LiHe⁴⁺ at a bond length of 0.5 in a magnetic field of 4: a lower bound from the local energy, built term by term

An electron moves around two fixed nuclei on the z axis: A, of charge 3, at z = −0.25, and B, of charge 2, at z = 0.25. Its distances are a from A, b from B and ρ from the axis. A magnetic field of strength 4 is parallel to z. In the symmetric gauge, and with spin left out, it adds 4²/8 times the squared distance from the axis. E is the lowest level with angular momentum 0 about the z axis. In atomic units, without the constant Coulomb energy between A and B,
  H = −∇²/2 + V, with V = −3/a − 2/b + 2ρ².
A large variational calculation gives E ≈ −8.29657 (computed), and the continuum starts at 2. The task is to prove a lower bound without a basis set.

Use the prolate spheroidal coordinates λ = 2(a + b) and μ = 2(a − b), and let p = λ² − μ², so that λ ≥ 1, −1 ≤ μ ≤ 1 and V = (1 − μ²)(λ² − 1)/8 − 20λ/p + 4μ/p. The lowest state is unique and has no nodes, so it is a function of λ and μ. With Δ = ∇²,
  |∇λ|² = 16(λ² − 1)/p, |∇μ|² = 16(1 − μ²)/p, ∇λ·∇μ = 0, Δλ = 32λ/p, Δμ = −32μ/p.

The local energy of φ = exp(−S) is
  W = Hφ/φ = V + ΔS/2 − |∇S|²/2.
For any state ψ of this form, integration by parts gives ⟨ψ|H − W|ψ⟩ = ∫|∇ψ − ψ∇φ/φ|²/2 ≥ 0, so E ≥ inf W (Barta's inequality). Here S must be finite inside the region. It may have cusps, but no kink across a surface, which would add a delta function to W. W is concave in the coefficients of S, so optimizing them is a convex problem with one constraint for each configuration, and only a few constraints are active. Adding a multiple of f to S changes W at the rate Δf/2 − ∇S·∇f. It can raise the best bound by at most its coefficient times the sum of these rates, weighted by the active constraints' Lagrange multipliers. Limits are for ε → 0⁺. Where W diverges, the constraint is that its leading coefficient is not negative, and the rates are those of that coefficient. The rates use the printed coefficients. Multipliers and optimized values are only computed. The multipliers add up to 1, apart from those where W diverges, and negligible ones are left out. “Proved” means that W ≥ the bound, with its denominators cleared, was verified rigorously for all configurations by Bernstein subdivision. Proved bounds are rounded down, and the gaps and their percentages come from the bounds and E as printed.

Start with S = αλ + βμ, for which
  W = −8α²(λ² − 1)/p − 8β²(1 − μ²)/p + (1 − μ²)(λ² − 1)/8 + 4(4α − 5)λ/p + 4(1 − 4β)μ/p.
With β = 0.25 and α = 1.25, E ≥ −12.5 is proved, which leaves a gap of 4.2 to the computed E.
At the optimum, the active constraints are:
  (1) λ = 3, μ = 1 (on the axis, 0.50 from B): W = −8α² + 6α − 2β − 7, multiplier 1
  (2) λ = 1, μ = ε − 1 (at A): εW → 8α + 8β − 12, multiplier 1
  (3) λ = 1 + ε, μ = 1 (at B): εW → 8α − 8β − 8, multiplier 0.75
Constraint (1) lies on μ = 1, where
  W = −8α² + 4(1 − 4β)/(λ² − 1) + 4(4α − 5)λ/(λ² − 1).

Each new term comes from a scan of simple ones, with constants sized from the variational wave function. Every candidate in turn is added, with all the coefficients roughly optimized, and one is picked by how much of the gap it closes, with a penalty for a long Δf. The other candidates shown are sampled afterwards, favouring those that gain, but leaving out any that beat it or nearly tie. Pairs of the candidates shown are tried too, though some may be skipped. A pair is kept only if it looks clearly better than those tried that include the term picked and have no tiny coefficient. The search also tries dropping a term that it added earlier, or changing any constant in it. These tries are reported only when they are adopted.

Round 1. About 80 candidates are tried for a term γf, including these:
  f = ln(3 − μ²), Δf = (32(3μ² − 1)/(3 − μ²) + 64(μ⁴ − μ²)/(3 − μ²)²)/p.
  f = 1/λ², Δf = 32(1/λ² − 3/λ⁴)/p.
  f = ln(1.5 − μ), Δf = (32μ/(1.5 − μ) − 16(1 − μ²)/(1.5 − μ)²)/p.
  f = ln(4 − μ), Δf = (32μ/(4 − μ) − 16(1 − μ²)/(4 − μ)²)/p.
With all the coefficients optimized again:
  f | rates at (1), (2), (3) | weighted sum | best γ | bound
  ln(3 − μ²) | 2, 8, 8 | 16 | 0.47 | −9.0
  1/λ² | 1.6, −16, −16 | −26 | no gain (meaning under about 1% of what is left to gain)
  ln(1.5 − μ) | 4, −3.2, 16 | 13 | 0.82 | −9.4
  ln(4 − μ) | 0.67, −1.6, 2.7 | 1.1 | 6.3 | −8.7
Keep ln(4 − μ), so that S = αλ + βμ + γ ln(4 − μ).
With γ = 6.3, β = 1.85 and α = 0.97, E ≥ −8.73 is proved, which leaves a gap of 0.43.
At the optimum, the active constraints are:
  (1) λ = 1.48, μ = 0.34 (0.29 from B): multiplier 0.63
  (2) λ = 1.93, μ = −1 (on the axis, 0.23 from A): multiplier 0.37
Constraint (2) lies on μ = −1, where
  W = −8α² + 4(20β − 4γ − 5)/(5(λ² − 1)) + 4(4α − 5)λ/(λ² − 1).

Round 2. About 80 candidates are tried for a term δf, including these:
  f = μ²(1 − μ²)(λ² − 1), Δf = −32(1 − λ² − 8μ² + 6λ²μ² + 9μ⁴ − 7λ²μ⁴)/p.
  f = 1/(3 + μ), Δf = (32μ/(3 + μ)² + 32(1 − μ²)/(3 + μ)³)/p.
  f = ln(0.5 + λ), Δf = (32λ/(0.5 + λ) − 16(λ² − 1)/(0.5 + λ)²)/p.
  f = λμ⁴, Δf = 96λ(2μ² − 3μ⁴)/p.
  f = λ(1 − μ²)(λ² − 1)/(2 + λ), Δf = (−32(3λ − 5λ³ − λμ² + 3λ³μ²)/(2 + λ) − 32(1 − 5λ² − μ² + 4λ⁴ + 5λ²μ² − 4λ⁴μ²)/(2 + λ)² + 32(λ − 2λ³ − λμ² + λ⁵ + 2λ³μ² − λ⁵μ²)/(2 + λ)³)/p.
  f = μ/(0.5 + λ), Δf = (−32μ/(0.5 + λ) − 32λμ/(0.5 + λ)² + 32μ(λ² − 1)/(0.5 + λ)³)/p.
  f = 1/λ, Δf = −32/(λ³p).
With all the coefficients optimized again:
  f | rates at (1), (2) | weighted sum | best δ | bound
  μ²(1 − μ²)(λ² − 1) | 2.0, 32 | 13 | no gain
  1/(3 + μ) | 0.50, −1.5 | −0.24 | −0.28 | −8.69
  ln(0.5 + λ) | 0.096, −3.1 | −1.1 | −0.10 | −8.63
  λμ⁴ | 6.2, −50 | −15 | −0.00074 | −8.71
  λ(1 − μ²)(λ² − 1)/(2 + λ) | 7.9, 16 | 11 | 0.032 | −8.49
  μ/(0.5 + λ) | −1.6, 0.59 | −0.79 | −0.072 | −8.69
  1/λ | 1.7, 3.3 | 2.3 | 0.035 | −8.65
Keep λ(1 − μ²)(λ² − 1)/(2 + λ), so that S = αλ + βμ + γ ln(4 − μ) + δλ(1 − μ²)(λ² − 1)/(2 + λ).
With δ = 0.032, γ = 5.7, β = 1.713 and α = 0.949, E ≥ −8.493 is proved, which leaves a gap of 0.20.
At the optimum, the active constraints are:
  (1) λ = 1.53, μ = 0.49 (0.26 from B): multiplier 0.47
  (2) λ = 1.54, μ = −0.77 (0.19 from A): multiplier 0.4
  (3) λ = 3.4, μ = −0.1 (0.83 from A): multiplier 0.13

Round 3. About 80 candidates are tried for a term ηf, including these:
  f = 1/(2 − μ), Δf = (32(1 − μ²)/(2 − μ)³ − 32μ/(2 − μ)²)/p.
  f = ln(1.5 − μ).
  f = ln(2 + λ), Δf = (32λ/(2 + λ) − 16(λ² − 1)/(2 + λ)²)/p.
  f = μ/(0.5 + λ).
  f = λμ, Δf = 0.
  f = μ⁶, Δf = 96(5μ⁴ − 7μ⁶)/p.
  f = ln(5 + λ), Δf = (32λ/(5 + λ) − 16(λ² − 1)/(5 + λ)²)/p.
With all the coefficients optimized again:
  f | rates at (1), (2), (3) | weighted sum | best η | bound
  1/(2 − μ) | −0.14, 0.81, 0.066 | 0.27 | 0.17 | −8.457
  ln(1.5 − μ) | 1.3, −2.5, −0.041 | −0.39 | −0.10 | −8.456
  ln(2 + λ) | 0.037, 0.043, −2.4 | −0.28 | −0.38 | −8.405
  μ/(0.5 + λ) | −1.6, 1.6, −0.19 | −0.14 | no gain
  λμ | −5.56, 6.12, −0.0831 | −0.18 | no gain
  μ⁶ | 4.3, 11, 0.0021 | 6.4 | 0.00079 | −8.487
  ln(5 + λ) | 0.12, 0.15, −1.5 | −0.079 | −0.78 | −8.433
Keep ln(2 + λ), so that S = αλ + βμ + γ ln(4 − μ) + δλ(1 − μ²)(λ² − 1)/(2 + λ) + η ln(2 + λ).
With η = −0.37, δ = 0.021, γ = 5.6, β = 1.687 and α = 1.063, E ≥ −8.409 is proved, which leaves a gap of 0.11.
At the optimum, the active constraints are:
  (1) λ = 2.6, μ = −0.6 (0.50 from A): multiplier 0.444
  (2) λ = 1.2, μ = 0.46 (0.19 from B): multiplier 0.3
  (3) λ = 1.49, μ = −0.84 (0.16 from A): multiplier 0.25
  (4) λ = 2000, μ = 1 (on the axis, 500 from B): multiplier 0.006

Round 4. About 70 candidates are tried for a term ζf, including these:
  f = 1/(3 + μ).
  f = 1/(2 − μ).
  f = ln(2 + λ − μ), Δf = (32(λ + μ)/(2 + λ − μ) + 16(μ² − λ²)/(2 + λ − μ)²)/p.
  f = λ(1 − μ²)(λ² − 1)/(5 + λ), Δf = (−32(3λ − 5λ³ − λμ² + 3λ³μ²)/(5 + λ) − 32(1 − 5λ² − μ² + 4λ⁴ + 5λ²μ² − 4λ⁴μ²)/(5 + λ)² + 32(λ − 2λ³ − λμ² + λ⁵ + 2λ³μ² − λ⁵μ²)/(5 + λ)³)/p.
  f = ln(5 + λ − μ), Δf = (32(λ + μ)/(5 + λ − μ) + 16(μ² − λ²)/(5 + λ − μ)²)/p.
  f = μ⁵, Δf = 160(2μ³ − 3μ⁵)/p.
With all the coefficients optimized again:
  f | rates at (1), (2), (3), (4) | weighted sum | best ζ | bound
  1/(3 + μ) | 0.00856, 0.836, −1.23, 0.000000250 | −0.053 | −0.14 | −8.401
  1/(2 − μ) | 0.18, −0.16, 1.0, −0.0000040 | 0.28 | 0.19 | −8.359
  ln(2 + λ − μ) | −2.0, 5.2, −1.3, −0.0085 | 0.35 | 0.049 | −8.398
  λ(1 − μ²)(λ² − 1)/(5 + λ) | −7.1, 6.1, 5.4, 32 | 0.22 | no gain
  ln(5 + λ − μ) | −1.2, 2.7, −0.68, −0.0085 | 0.11 | 0.17 | −8.391
  μ⁵ | −3.1, 8.4, −0.59, −0.000020 | 1.0 | no gain
Keep 1/(2 − μ), so that S = αλ + βμ + γ ln(4 − μ) + δλ(1 − μ²)(λ² − 1)/(2 + λ) + η ln(2 + λ) + ζ/(2 − μ).
With ζ = 0.19, η = −0.39, δ = 0.021, γ = 6.15, β = 1.789 and α = 1.0625, E ≥ −8.36 is proved, which leaves a gap of 0.063.
At the optimum, the active constraints are:
  (1) λ = 1.5, μ = −0.69 (0.20 from A): multiplier 0.42
  (2) λ = 2.57, μ = −0.55 (0.51 from A): multiplier 0.39
  (3) λ = 1.12, μ = 0.49 (0.16 from B): multiplier 0.16
  (4) λ = 2000, μ = 1 (on the axis, 500 from B): multiplier 0.02
  (5) λ = 1.3, μ = 1 (on the axis, 0.075 from B): multiplier 0.01

Round 5. About 70 candidates are tried for a term κf, including these:
  f = ln(1 + μ²), Δf = (32(1 − 3μ²)/(1 + μ²) + 64(μ⁴ − μ²)/(1 + μ²)²)/p.
  f = μ⁴/λ, Δf = 32(6μ²/λ − μ⁴/λ³ − 10μ⁴/λ)/p.
  f = μ²(1 − μ²)(λ² − 1).
  f = 1/λ.
  f = ln(10 + λ²), Δf = (32(3λ² − 1)/(10 + λ²) + 64(λ² − λ⁴)/(10 + λ²)²)/p.
One more from the sample is left out, because its weighted sum of rates is unreliable.
With all the coefficients optimized again:
  f | rates at (1), (2), (3), (4), (5) | weighted sum | best κ | bound
  ln(1 + μ²) | −2.4, 0.36, −1.3, −0.0000040, −23 | −1.3 | −0.019 | −8.339
  μ⁴/λ | 6.2, 1.3, 11, 0.0000042, −73 | 4.1 | 0.0029 | −8.349
  μ²(1 − μ²)(λ² − 1) | −6.5, −15, 3.9, 32, 32 | −7.0 | −0.0017 | −8.352
  1/λ | 2.2, 2.1, −8.2, 0.0000042, −1.6 | 0.42 | no gain
  ln(10 + λ²) | 1.2, −2.3, 3.0, −0.017, 4.3 | 0.13 | 0.016 | −8.358
Keep ln(1 + μ²), so that S = αλ + βμ + γ ln(4 − μ) + δλ(1 − μ²)(λ² − 1)/(2 + λ) + η ln(2 + λ) + ζ/(2 − μ) + κ ln(1 + μ²).
With κ = −0.02, ζ = 0.13, η = −0.38, δ = 0.0203, γ = 5.4, β = 1.618 and α = 1.06, E ≥ −8.343 is proved, which leaves a gap of 0.046.
At the optimum, the active constraints are:
  (1) λ = 2.43, μ = −0.57 (0.47 from A): multiplier 0.523
  (2) λ = 1.47, μ = −0.87 (0.15 from A): multiplier 0.19
  (3) λ = 1.1, μ = 0.12 (0.25 from B): multiplier 0.19
  (4) λ = 1.28, μ = 0.6 (0.17 from B): multiplier 0.08
  (5) λ = 1.3, μ = 1 (on the axis, 0.075 from B): multiplier 0.01
  (6) λ = 2000, μ = 1 (on the axis, 500 from B): multiplier 0.007

Round 6. About 60 candidates are tried for a term νf, including these:
  f = μ⁶.
  f = μ⁴, Δf = 64(3μ² − 5μ⁴)/p.
  f = μ⁴/λ², Δf = 96(2μ²/λ² − μ⁴/λ⁴ − 3μ⁴/λ²)/p.
  f = μ²/λ², Δf = 32(1/λ² − 3μ²/λ⁴ − 2μ²/λ²)/p.
  f = λ(1 − μ²)(λ² − 1)/(5 + λ).
  f = μ/λ, Δf = −32(μ/λ³ + μ/λ)/p.
  f = ln(5 + λ − μ).
With all the coefficients optimized again:
  f | rates at (1), (2), (3), (4), (5), (6) | weighted sum | best ν | bound
  μ⁶ | 2.8, −1.2, 0.040, 12, −140, −0.000024 | 0.80 | no gain
  μ⁴ | 3.33, −9.43, 1.10, 10.3, −92.8, −0.0000160 | 0.055 | no gain
  μ⁴/λ² | 0.80, −0.97, 0.91, 6.4, −52, 0.0000000042 | 0.40 | no gain
  μ²/λ² | 0.94, −0.96, 9.7, −0.69, −24, 0.0000000042 | 1.9 | 0.0019 | −8.337
  λ(1 − μ²)(λ² − 1)/(5 + λ) | −5.4, 5.7, 5.9, 6.1, 6.6, 32 | 0.16 | 0.0091 | −8.338
  μ/λ | −1.0, 3.7, −5.5, −7.1, −19, 0.0000042 | −1.6 | −0.0061 | −8.333
  ln(5 + λ − μ) | −1.1, −0.73, 2.6, 2.6, 6.9, −0.0085 | 0.057 | 0.16 | −8.330
Keep ln(5 + λ − μ), so that S = αλ + βμ + γ ln(4 − μ) + δλ(1 − μ²)(λ² − 1)/(2 + λ) + η ln(2 + λ) + ζ/(2 − μ) + κ ln(1 + μ²) + ν ln(5 + λ − μ).
With ν = 0.16, κ = −0.014, ζ = 0.146, η = −0.45, δ = 0.02, γ = 5.56, β = 1.6795 and α = 1.056, E ≥ −8.332 is proved, which leaves a gap of 0.035.

In all, S = 1.056λ + 1.6795μ + 5.56 ln(4 − μ) + 0.02λ(1 − μ²)(λ² − 1)/(2 + λ) − 0.45 ln(2 + λ) + 0.146/(2 − μ) − 0.014 ln(1 + μ²) + 0.16 ln(5 + λ − μ)
gives E ≥ −8.332. The gap is 0.84% of the first one, and 0.34% of the binding energy. Optimized, all the terms give −8.330, and leaving out one that was added earlier would give:
  without ln(4 − μ): −8.59
  without λ(1 − μ²)(λ² − 1)/(2 + λ): −8.55
  without ln(2 + λ): −8.409
  without 1/(2 − μ): −8.367
  without ln(1 + μ²): −8.345